Certifying the spin gap of a C₁₂H₁₀ hydrocarbon with one square and one hexagon in the Pariser–Parr–Pople model

The molecule is C₁₂H₁₀, with the SMILES C=C1C2=C(C=C2)C(=C)C(=C)C1=C. Its 12 carbons, numbered in that order, have one π orbital each, and the 13 bonds are 1–2–3–4–5–6, 7–8, 9–10, 11–12, 2–11, 3–6, 4–7, 7–9 and 9–11. The Hamiltonian is H = −Σ tᵢⱼhᵢⱼ + U Σ nᵢ↑nᵢ↓ + Σ Vᵢⱼ(nᵢ − 1)(nⱼ − 1), where hᵢⱼ = Σσ (c†ᵢσ cⱼσ + h.c.) hops along a bond. The hopping tᵢⱼ is 2.6 eV on 1–2, 7–8, 9–10 and 11–12, 2.2 eV on 2–3, 2–11, 4–7, 7–9 and 9–11, and 2.4 eV on the other bonds, with U = 11.26 eV. The geometry is idealized as flat, with bonds of 1.4 Å, regular rings and radial bonds from the rings. The last sum has each pair of atoms once. At r Å apart, Vᵢⱼ is Ohno's form U/√(1 + (Ur/14.4)²) rounded to 0.01 eV, which at the shortest distances gives 7.59 eV at 1.40 Å, 6.11 eV at 1.98 Å and 5.25 eV at 2.425 Å.

For 12 π electrons in this finite lattice model, E(S) is the lowest energy with total spin S. Which spin lies lowest, and by how much?

Bounds are rounded outwards (lower ones down, upper ones up). Gaps and ratios come from the rounded numbers.

The Hückel levels are ±5.842, ±4.366, ±3.821, ±2.082, ±1.468 and 0 (twice) eV, so 12 free electrons leave an open shell, with two in the two orbitals at 0 eV. Atoms 1, 3, 5, 7, 10 and 11 form one sublattice, against six in the other, so Ovchinnikov's rule suggests S = 0. The table has the first four of the seven possible spins.

S | multiplets | free electrons | E(S) ≤ (Lanczos vector)
0 | 226,512 | −35.16 | −25.554
1 | 382,239 | −35.16 | −25.263
2 | 196,625 | −32.22 | −22.931
3 | 44,044 | −28.06 | −19.954

The trial states suggest Δ = E(1) − E(0) ≈ 0.291 eV, but a positive lower bound on Δ needs a lower bound on E(1) above −25.554 eV. We minimize ⟨H⟩ over moments for which ⟨A†B⟩ is a positive semidefinite matrix, and verify the dual solution in interval arithmetic. The sector enters as ⟨A†Z⟩ = 0 for Z = Σnᵢ − 12 and the total Sᶻ − S and S⁺, which annihilate a multiplet's top state. Moments are averaged over particle–hole conjugation and the symmetry (1↔8, 2↔7, 3↔4, 5↔6, 9↔11, 10↔12). Rung 0 draws A and B from 1, cᵢσ, nᵢ, nᵢ↑nᵢ↓, cᵢ↑cᵢ↓ and the spins Sᵢ, and each later rung adds a family, all together with adjoints, spin-rotated images and i ↔ j.

rung | added | moments | seconds | E(0) ≥ | E(1) ≥ | Δ ≥ | Δ ≤
0 | – | 171 and 294 | 0.3 | −35.158 | −35.158 | −9.604 | 9.895
1 | nᵢ↓cᵢ↑ on the 12 atoms | 222 and 396 | 0.4 | −30.614 | −30.154 | −4.600 | 5.351
2 | c†ᵢσ cⱼσ′ and cᵢσ cⱼσ′ on the 13 bonds | 509 and 1049 | 2.6 | −27.738 | −27.008 | −1.454 | 2.475
3 | Sᶻᵢcⱼ↑ + S⁻ᵢcⱼ↓ on the 13 bonds | 702 and 1430 | 4.7 | −26.735 | −26.409 | −0.855 | 1.472
4 | nᵢcⱼ↑ on the 13 bonds | 1011 and 2052 | 15 | −26.398 | −26.020 | −0.466 | 1.135
5 | c†ⱼ↓cᵢ↑cᵢ↓ on the 13 bonds | 1436 and 2905 | 30 | −26.316 | −25.918 | −0.364 | 1.053

No rung proves Δ > 0: the last leaves 0.655 eV between the bounds on E(1), which is 2.3 times the expected gap. The differences of each rung's two lower bounds, 0.460, 0.730, 0.326, 0.378 and 0.398 eV from rung 1 on, are only estimates. At rung 4, a rotation-invariant mixture with only ⟨S²⟩ ≥ 2 has 1011 moments and gives E(1) ≥ −26.370 eV, a loss of 0.350 eV. Keeping Sᶻ = 1 but dropping the condition on S⁺ gives −26.021 eV, a loss of 0.001 eV.

Some uncertified moments at rung 5, beside the symmetry-averaged trial states', are:

moment | S = 0, optimum | S = 0, trial | S = 1, optimum | S = 1, trial
⟨Sᶻ₁⟩ | 0.000 | 0.000 | 0.150 | 0.135
⟨Sᶻ₂⟩ | 0.000 | 0.000 | −0.028 | −0.044
⟨Sᶻ₃⟩ | 0.000 | 0.000 | 0.182 | 0.218
⟨Sᶻ₅⟩ | 0.000 | 0.000 | 0.176 | 0.197
⟨Sᶻ₉⟩ | 0.000 | 0.000 | 0.007 | 0.007
⟨Sᶻ₁₀⟩ | 0.000 | 0.000 | 0.013 | −0.013
⟨h₁₂⟩ | 1.512 | 1.609 | 1.483 | 1.583
⟨h₂₃⟩ | 0.857 | 0.760 | 0.873 | 0.792
⟨h₂,₁₁⟩ | 0.670 | 0.582 | 0.675 | 0.582
⟨h₃₄⟩ | 0.805 | 0.810 | 0.783 | 0.772
⟨h₃₆⟩ | 0.922 | 0.894 | 0.911 | 0.904
⟨h₅₆⟩ | 1.043 | 1.055 | 1.093 | 1.111
⟨h₉,₁₀⟩ | 1.635 | 1.704 | 1.613 | 1.704
⟨h₉,₁₁⟩ | 0.683 | 0.593 | 0.687 | 0.592
electrons per orbital at −2.082 | 1.901 | 1.893 | 1.883 | 1.899
electrons per orbital at −1.468 | 1.875 | 1.892 | 1.838 | 1.893
electrons per orbital at 0.000 | 1.000 | 1.000 | 1.000 | 1.000
electrons per orbital at 1.468 | 0.125 | 0.108 | 0.162 | 0.107